The one-dimensional soft-Coulomb model of [Li–H–H]²⁺

Three electrons on a continuous line repel by w(r) = 1/√(r² + 1), in atomic units. Fixed nuclei of charges 3, 1 and 1 at x = −4, 0 and 4 attract each with v(x) = −3/√((x + 4)² + 1) − 1/√(x² + 1) − 1/√((x − 4)² + 1). E is the lowest doublet. Nuclear repulsion is not included.

Bounds, including those on v and orbital energies, are rounded outwards (lower ones down, upper ones up). Gaps come from the printed numbers.

Cutting the line at ±12 with Neumann conditions can only lower E, and v ≥ −0.518 outside. With one, two or three electrons out there, their repulsion dropped and the rest bounded as below, the energy is at least −4.661 − 0.518 = −5.179, −2.714 − 2 × 0.518 = −3.750 or −3 × 0.518 = −1.554. So a lower bound for |x| < 12 holds on the whole line, up to −5.179.

At the nuclei, v(−4) = −3 − 1/√17 − 1/√65 = −3.367, v(0) = −3/√17 − 1 − 1/√17 = −1.970 and v(4) = −3/√65 − 1/√17 − 1 = −1.615. Inside the cuts, orbitals 1 to 5 have energies of at least −2.714, −1.842, −1.595, −1.340, −1.171. Dropping w gives E ≥ −2 × 2.714 − 1.842 = −7.270.

A preliminary trial state gives E ≤ −5.82. Bazley's inequality w ≥ P[P(w + c)⁻¹P]⁻¹P − c holds for any projection P and shift c > 0. If P keeps the orbital products with energy under the cutoff −5.82 + 3c, all others stay at or above −5.82, and a finite matrix gives the bound. Projected singly, the pairs in the orbitals (1,1,2), even or odd under exchange, would trade means for harmonic means:
pair | number | ⟨w⟩ | 1/⟨1/(w + 0.2)⟩ − 0.2
(1,1) even | 1 | 0.789 | 0.748
(1,2) odd | 1.5 | 0.514 − 0.064 ≈ 0.450 | 0.406
(1,2) even | 0.5 | 0.514 + 0.064 ≈ 0.578 | 0.490
First order is about −7.270 + 0.789 + 1.5 × 0.450 + 0.5 × 0.578 ≈ −5.517. The cutoff −5.22 keeps 34 doublets and gives −5.846. The best trial state's main configurations in the first eight orbitals have these uncertified weights.
orbitals | energy | in that matrix's lowest state | in the best trial state
(1,1,3) | −2 × 2.714 − 1.595 = −7.023 | 0.4712 | 0.4693
(1,1,2) | −2 × 2.714 − 1.842 = −7.270 | 0.3644 | 0.3652
(1,1,4) | −2 × 2.714 − 1.340 = −6.768 | 0.1523 | 0.1491
(1,2,3) | −2.714 − 1.842 − 1.595 = −6.151 | 0.0032 | 0.0031
(2,2,3) | −2 × 1.842 − 1.595 = −5.279 | 0.0011 | 0.0017
(1,1,5) | −2 × 2.714 − 1.171 = −6.599 | 0.0013 | 0.0015
(1,2,4) | −2.714 − 1.842 − 1.340 = −5.896 | 0.0012 | 0.0015
all others | – | 0.0053 | 0.0086

Rayleigh–Ritz with walls at ±12 gives upper bounds, and gaps are relative to w's effect, 1.44.
c | cutoff | Neumann states | lower | upper | gap | time
0.2 | −5.22 | 34 | −5.846 | −5.826 | 1.4% | 90 ms
0.5 | −4.32 | 104 | −5.8364 | −5.8302 | 0.43% | 0.10 s
1 | −2.82 | 417 | −5.8332 | −5.8316 | 0.11% | 0.25 s
1.5 | −1.32 | 1082 | −5.83244 | −5.83190 | 0.038% | 1.1 s
So −5.83244 ≤ E ≤ −5.83190. Removing electrons in turn (the least spin is lowest, by Lieb–Mattis) leaves [Li–H–H]³⁺ in [−4.66000, −4.65999], costing 1.17190 to 1.17245, then [Li–H–H]⁴⁺ in [−2.71396, −2.71395], costing 1.94603 to 1.94605.

Moving the three nuclei gives:
spacings | nuclear repulsion | that plus E
3, 3 | 4w(3) + 3w(6) = 1.7581 | [−4.4827, −4.4812]
3.5, 3.5 | 4w(3.5) + 3w(7) = 1.5231 | [−4.4895, −4.4879]
4, 4 | 4w(4) + 3w(8) = 1.342247 | [−4.49020, −4.48965]
4.5, 4.5 | 4w(4.5) + 3w(9) = 1.1990 | [−4.4914, −4.4897]
5.5, 5.5 | 4w(5.5) + 3w(11) = 0.9871 | [−4.4943, −4.4926]